Density-matrix conditions for an eight-site piece of the triangular lattice in the Hubbard model

The sites, with one orbital each, lie on a triangular grid:

   1
 2   3   4
       5   6   7
             8

The 11 nearest-neighbour bonds are 1–2–…–8, 1–3, 3–5, 4–6 and 6–8. The Hamiltonian is H = −Σ tᵢⱼhᵢⱼ + U Σ nᵢ↑nᵢ↓, where hᵢⱼ = Σσ (c†ᵢσ cⱼσ + h.c.) hops along a bond. The hopping tᵢⱼ is 2 on 1–3, 2–3, 6–7 and 6–8, and 1 on the other bonds, with U = 4.

We bound E₀, the lowest energy of this finite lattice model with seven electrons and any spin, by minimizing ⟨H⟩ under conditions that every two-electron density matrix obeys. The dual solutions are verified in interval arithmetic.

Bounds are rounded outwards (lower ones down, upper ones up). Gaps, gains and their percentages come from the printed numbers.

The one-electron levels are −4, −3.372, −1, 1 (three times), 2.372 and 3, so seven free electrons leave an open shell, with one in the three orbitals at 1. The best determinant found gives E₀ ≤ −10.247 and a Lanczos vector of spin 1/2 over 3920 determinants gives E₀ ≤ −11.226, a correlation energy of 0.979.

Averaged over spin rotations and the 16 permutations of the sites that preserve H, the one- and two-electron density matrices have 188 distinct entries, which fix ⟨H⟩ and are tied by ⟨Σnᵢ⟩ = 7 and ⟨c†c(Σnᵢ − 7)⟩ = 0. Condition D asks for ⟨A†A⟩ ≥ 0 for every combination A of products cc, which gives blocks of 36 singlet and 28 triplet pairs. Alone, it lets all 21 electron pairs take the ground state of two electrons with the one-body terms divided by 6. That energy is at least −1.2485 for a singlet and −1.2288 for a triplet, so E₀ ≥ 21×(−1.2485) = −26.2185. This puts 5.14 electrons in one orbital.

Q does the same for c†c†, and G for c†c less a constant, with 64 charge and 64 spin operators. T1 and T2 ask for ⟨A†A + AA†⟩ ≥ 0 with A made of ccc or of c†cc, in which three-electron terms cancel; T2 has 512 spin-½ and 224 spin-3/2 operators. Symmetry splits the blocks further.

conditions | largest block | seconds | E₀ ≥ | gap/correlation energy
DQ | 12 | 0.07 | −13.231 | 205%
DG | 16 | 0.1 | −11.860 | 65%
DQG | 16 | 0.1 | −11.699 | 48%
DQG + T1 | 33 | 0.3 | −11.466 | 25%
DQG + T2 terms within a bond | 21 | 0.2 | −11.697 | 48%
DQG + T2 terms on any two sites | 42 | 0.2 | −11.538 | 32%
DQG + T1 + T2 | 102 | 1.8 | −11.322 | 9.8%
DQG at Sᶻ = ½, without the spin average | 31 | 0.6 | −11.502 | 28%

The optima found violate the missing conditions by these lowest eigenvalues, for A with a unit vector of coefficients over distinct products of spin orbitals.

optimum | Q (singlet, triplet) | G (charge, spin) | T1 (spin ½, 3/2) | T2 (spin ½, 3/2)
D | −2.5, −2.5 | −7.4, −13 | −2.5, −2.5 | −13, −13
DQ | imposed | −0.23, −0.30 | −0.094, −0.061 | −0.37, −0.33
DG | −0.041, −0.0087 | imposed | −0.040, −0.022 | −0.069, −0.031
DQG | imposed | imposed | −0.024, −0.024 | −0.045, −0.024
DQG + T1 | imposed | imposed | imposed | −0.024, −0.014

A most violated T2 operator at the DQG optimum has 1%, 64% and 35% of its weight on one, two and three sites. Of the 0.377 that T1 and T2 gain together, T1 alone brings 62% and T2 within bonds 1%. Taking one block out of DQG lowers its unrounded bound by 0.341 for D's singlets, 0.272 for G's spin block, 0.124 for Q's singlets and 0.038 for G's charge block, and by under 0.001 for D's triplets or Q's triplets. Some of the uncertified optimal moments compare with the symmetry-averaged trial state's as follows.

moment | DQ | DQG | all five | trial state
⟨n₁⟩ | 0.884 | 0.871 | 0.873 | 0.878
⟨n₃⟩ | 0.851 | 0.859 | 0.857 | 0.851
⟨n₄⟩ | 0.882 | 0.899 | 0.897 | 0.893
⟨n₁↑n₁↓⟩ | 0.030 | 0.077 | 0.097 | 0.105
⟨n₃↑n₃↓⟩ | 0.049 | 0.105 | 0.122 | 0.128
⟨n₄↑n₄↓⟩ | 0.040 | 0.068 | 0.072 | 0.073
⟨h₁₂⟩ | 0.797 | 0.770 | 0.732 | 0.704
⟨h₁₃⟩ | 1.151 | 1.172 | 1.202 | 1.221
⟨h₃₄⟩ | 0.523 | 0.522 | 0.496 | 0.483
⟨h₄₅⟩ | 1.520 | 1.305 | 1.358 | 1.401
⟨S₁·S₂⟩ | −0.247 | −0.105 | −0.060 | −0.046
⟨S₁·S₃⟩ | −0.453 | −0.245 | −0.224 | −0.221
⟨S₃·S₄⟩ | −0.081 | −0.048 | −0.034 | −0.027
⟨S₄·S₅⟩ | −0.786 | −0.431 | −0.467 | −0.484
natural occupation 3 | 1.878 | 1.768 | 1.770 | 1.780
natural occupation 4 | 0.485 | 0.486 | 0.507 | 0.526
natural occupation 5 | 0.485 | 0.486 | 0.507 | 0.526

As the electron number N varies, the first three rungs give these lower bounds.

N | best determinant | trial spin | E₀ ≤ | DQ | DG | DQG | last gap/correlation energy
3 | −10.269 | 1/2 | −10.499 | −10.660 | −10.559 | −10.515 | 7.0%
4 | −12.421 | 0 | −12.893 | −13.342 | −12.913 | −12.906 | 2.8%
5 | −12.804 | 1/2 | −13.423 | −14.321 | −13.525 | −13.502 | 13%
6 | −12.328 | 0 | −13.371 | −14.690 | −13.510 | −13.455 | 8.1%
7 | −10.247 | 1/2 | −11.226 | −13.231 | −11.860 | −11.699 | 48%
8 | −8.167 | 0 | −9.072 | −10.847 | −9.646 | −9.398 | 36%
9 | −5.365 | 1/2 | −5.965 | −7.265 | −6.705 | −6.225 | 43%